Weighted clusters for the transverse-field Ising antiferromagnet on a 1/12-depleted triangular lattice, J = (1, 1, 1, 1), h = 1.2

Spins 1/2 with Pauli matrices X, Y, Z sit on an infinite triangular lattice with 1/12 of its sites removed. Its 2D cell has eleven sites (A1 to A3, B1, B2, C1 to C6), and C4(1,−1) is C4 shifted by (1,−1) cells. Each cell's 30 bonds form four symmetry classes:
class 1, J₁ = 1: A1–C1, A1–C2, A1–C4(1,−1), A1–C5(0,−1), A2–C2, A2–C3, A2–C4, A2–C6(−1,0), A3–C1, A3–C3, A3–C5, A3–C6 (making a connected net)
class 2, J₂ = 1: C1–C4(1,−1), C1–C6, C2–C5(0,−1), C2–C6(−1,0), C3–C4, C3–C5 (making hexagons)
class 3, J₃ = 1: A1–B1, A1–B2(0,−1), A2–B1, A2–B2(−1,0), A3–B1, A3–B2 (making a connected net)
class 4, J₄ = 1: B1–C1, B1–C2, B1–C3, B2–C4(1,0), B2–C5, B2–C6 (making three-arm stars)
H = Σ J ZᵢZⱼ − h Σ Xᵢ counts each bond once, with h = 1.2. Bound the ground-state energy per site, e.

Bounds are rounded outwards (lower ones down, upper ones up). Gaps and percentages come from the printed numbers.

Let z₁, z₂, z₃, z₄ be the means of ⟨ZZ⟩ over each class and x(A), x(B), x(C) those of ⟨X⟩ over each letter's sites. Then e = (12/11)z₁ + (6/11)z₂ + (6/11)z₃ + (6/11)z₄ − (18/55)x(A) − (12/55)x(B) − (36/55)x(C). A site's X term anticommutes with its half of its bonds, of norm 3 at an A site, 3 at a B site and 2.5 at a C site. Their squares add, so e ≥ −(3/11)√(1.2² + 3²) − (2/11)√(1.2² + 3²) − (6/11)√(1.2² + 2.5²) ≥ −2.9813.

Any state bounds e from above. These repeat a unit along the given cell vectors, perhaps with commuting or disjoint gates on top, so that interval arithmetic can evaluate them on the infinite lattice.
optimized unit | repeated by | e ≤
eleven unentangled spins | (1,0) (0,1) | −1.5927
eleven spins with 30 commuting gates exp(−iθSᶻSᶻ), one a bond, in local axes | (1,0) (0,1) | −1.6320
one 11-site cluster | (1,0) (0,1) | −1.6237
one 11-site cluster joined by two 4-site gates | (1,0) (0,1) | −1.6360

For Anderson's cluster bound, spread one cell's total couplings, 12 for z₁, 6 for z₂, 6 for z₃, 6 for z₄, −3.6 for x(A), −2.4 for x(B) and −7.2 for x(C), over the matching terms in a cluster, to make an operator W. Averaged over its symmetry copies, ⟨W⟩ = 11e in the ground state, so e ≥ λ/11 for its lowest eigenvalue λ. The weights can be tuned, and other terms added with weights that cancel over equivalent places, since neither changes that average. These are five of 38 clusters tried with tuned weights, each the best trade-off of bound and simplicity in its size range, except IV, picked as a weaker contrast:
I, C1 with its five neighbours: C1, B1, A1, A3, C6, C4(1,−1)
II, a triangle with five of its eight neighbours: A3, B1, C1, A1, C3, C6, C4(1,−1), B2
III, a triangle with its eight neighbours: A1, C1, C4(1,−1), B1, B2(0,−1), C2, C5(0,−1), A3, A2(1,−1), C6, C3(1,−1)
IV, A1 with its six neighbours and four further sites: A1, B1, B2(0,−1), C1, C2, C5(0,−1), C4(1,−1), A2, A3, A3(0,−1), A2(1,−1)
V, a triangle with its eight neighbours and two further sites: A1, C1, C4(1,−1), B1, B2(0,−1), C2, C5(0,−1), A3, A2(1,−1), C6, C3(1,−1), A2, A3(0,−1)

The table has certified lower bounds on e, with the number of free weights in brackets. The gap is from a row's best bound to the best trial state's energy, relative to that energy's magnitude, 1.6360.
cluster | sites | bonds by class | equal weights | tuned weights | added pair terms | added three-site terms | gap | seconds
I | 6 | 4+2+2+1 | −1.9150 | −1.7134 (2) | −1.7102 (4) | −1.7078 (6) | 4.4% | 0.2
II | 8 | 5+2+3+3 | −1.8174 | −1.6827 (14) | −1.6717 (44) | −1.6676 (176) | 1.9% | 17
III | 11 | 8+4+4+4 | −1.7595 | −1.6622 (10) | −1.6593 (33) | not run | 1.4% | 3
IV | 11 | 8+2+6+4 | −1.7482 | −1.6822 (3) | −1.6767 (10) | −1.6751 (35) | 2.4% | 4
V | 13 | 10+4+6+4 | −1.7335 | −1.6572 (13) | −1.6526 (64) | not run | 1.0% | 46
On V, tuned weights close 78% of the gap from −1.7335 and added pair terms 4.7%.

Number the sites of III from 1 to 11. Each row's terms share its weight evenly.
for | terms | equal weight | mean in a ground state of that W | tuned weight
z₁ | 1–2, 1–3 | 3 | −0.095 | 5.9
z₁ | 1–6, 1–7 | 3 | −0.080 | 2.3
z₁ | 2–8, 3–9 | 3 | 0.444 | 2.7
z₁ | 8–10, 9–11 | 3 | −0.595 | 1.1
z₂ | 2–3 | 1.5 | −0.691 | 3.1
z₂ | 2–10, 3–11 | 3 | −0.675 | 2.7
z₂ | 6–7 | 1.5 | −0.710 | 0.2
z₃ | 1–4, 1–5 | 3 | −0.084 | 4.4
z₃ | 4–8, 5–9 | 3 | −0.617 | 1.6
z₄ | 2–4, 3–5 | 3 | −0.695 | 4.5
z₄ | 4–6, 5–7 | 3 | −0.722 | 1.5
x(A) | 1 | −1.2 | 0.908 | −3.5
x(A) | 8, 9 | −2.4 | 0.731 | −0.1
x(B) | 4, 5 | −2.4 | 0.455 | −2.4
x(C) | 2, 3 | −2.4 | 0.529 | −5.8
x(C) | 6, 7 | −2.4 | 0.537 | −0.5
x(C) | 10, 11 | −2.4 | 0.584 | −0.9
Equal weights let z₁ be −0.595 on 8–10 but 0.444 on the equivalent 2–8. Tuning gives these two terms the weights 0.55 and 1.4, and both means become −0.100 in a mixture of the tuned W's lowest states. With these rounded weights, interval Cholesky factorization proves W ≥ −18.2917, so e ≥ −1.6629. The table's −1.6622 comes from a separate certificate, with the weights tuned to seven decimals.

That optimum still tells apart operators that the lattice makes equivalent. Added terms equalize the set below, the best of up to four tried, using two of the 23 further free weights.
added terms | mean beforehand | weight
Z₃Z₄, Z₂Z₅ | 0.564 | −0.5
Z₄Z₇, Z₅Z₆ | 0.598 | 0.36
Z₄Z₁₀, Z₅Z₁₁ | 0.586 | 0.14
The 17 earlier weights are now 5.73, 2.37, 2.8, 1.1, 3.06, 2.78, 0.16, 4.36, 1.64, 4.52, 1.48, −3.46, −0.14, −2.4, −6.06, −0.2, −0.94. With this rounding, W ≥ −18.2756, so e ≥ −1.6615, a gain of 0.0014. The table's −1.6593 comes from a separate certificate, with all 33 free weights tuned to seven decimals.

The best lower bound is the table's entry for V with added pair terms, whose certificate isn't printed. So −1.6526 ≤ e ≤ −1.6360, which is 0.0433 to 0.0599 below the unentangled state's −1.5927. Diagonalizing 11 sites with periods (1,0) (0,1) gives an uncertified −1.6544, which the lower bound rules out for the infinite lattice.
uncertified mean | optimum of cluster V | best trial state | difference × coefficient in e
z₁ | −0.0910 | −0.0618 | 0.0319
z₂ | −0.6485 | −0.7273 | −0.0430
z₃ | −0.1462 | −0.0746 | 0.0391
z₄ | −0.5836 | −0.6996 | −0.0633
x(A) | 0.8993 | 0.9459 | −0.0153
x(B) | 0.5927 | 0.5178 | 0.0163
x(C) | 0.5773 | 0.4998 | 0.0507
The last column adds up to 0.0164, which differs from cluster V's gap of 0.0166 owing to rounding.

Retuning cluster III, without added terms, at other values of h gives these bounds, beside some of its uncertified means:
h | e ≥ | x(A) | x(B) | x(C)
0.45 | −1.2523 | 0.93 | 0.32 | 0.21
0.7 | −1.3684 | 0.92 | 0.41 | 0.33
0.95 | −1.5043 | 0.90 | 0.51 | 0.46
1.45 | −1.8419 | 0.87 | 0.72 | 0.71
1.7 | −2.0394 | 0.88 | 0.80 | 0.79
2.2 | −2.4685 | 0.91 | 0.88 | 0.88
Used as a trial state at another h, the original ground state has energy e + (−(3/11)x(A) − (2/11)x(B) − (6/11)x(C))(h − 1.2), which can't be below that row's bound. Since e ≤ −1.6360, h = 1.7 gives (3/11)x(A) + (2/11)x(B) + (6/11)x(C) ≤ (−2.0394 + 1.6360)/(−0.5) ≤ 0.807 and h = 0.7 gives (3/11)x(A) + (2/11)x(B) + (6/11)x(C) ≥ (−1.3684 + 1.6360)/0.5 ≥ 0.535.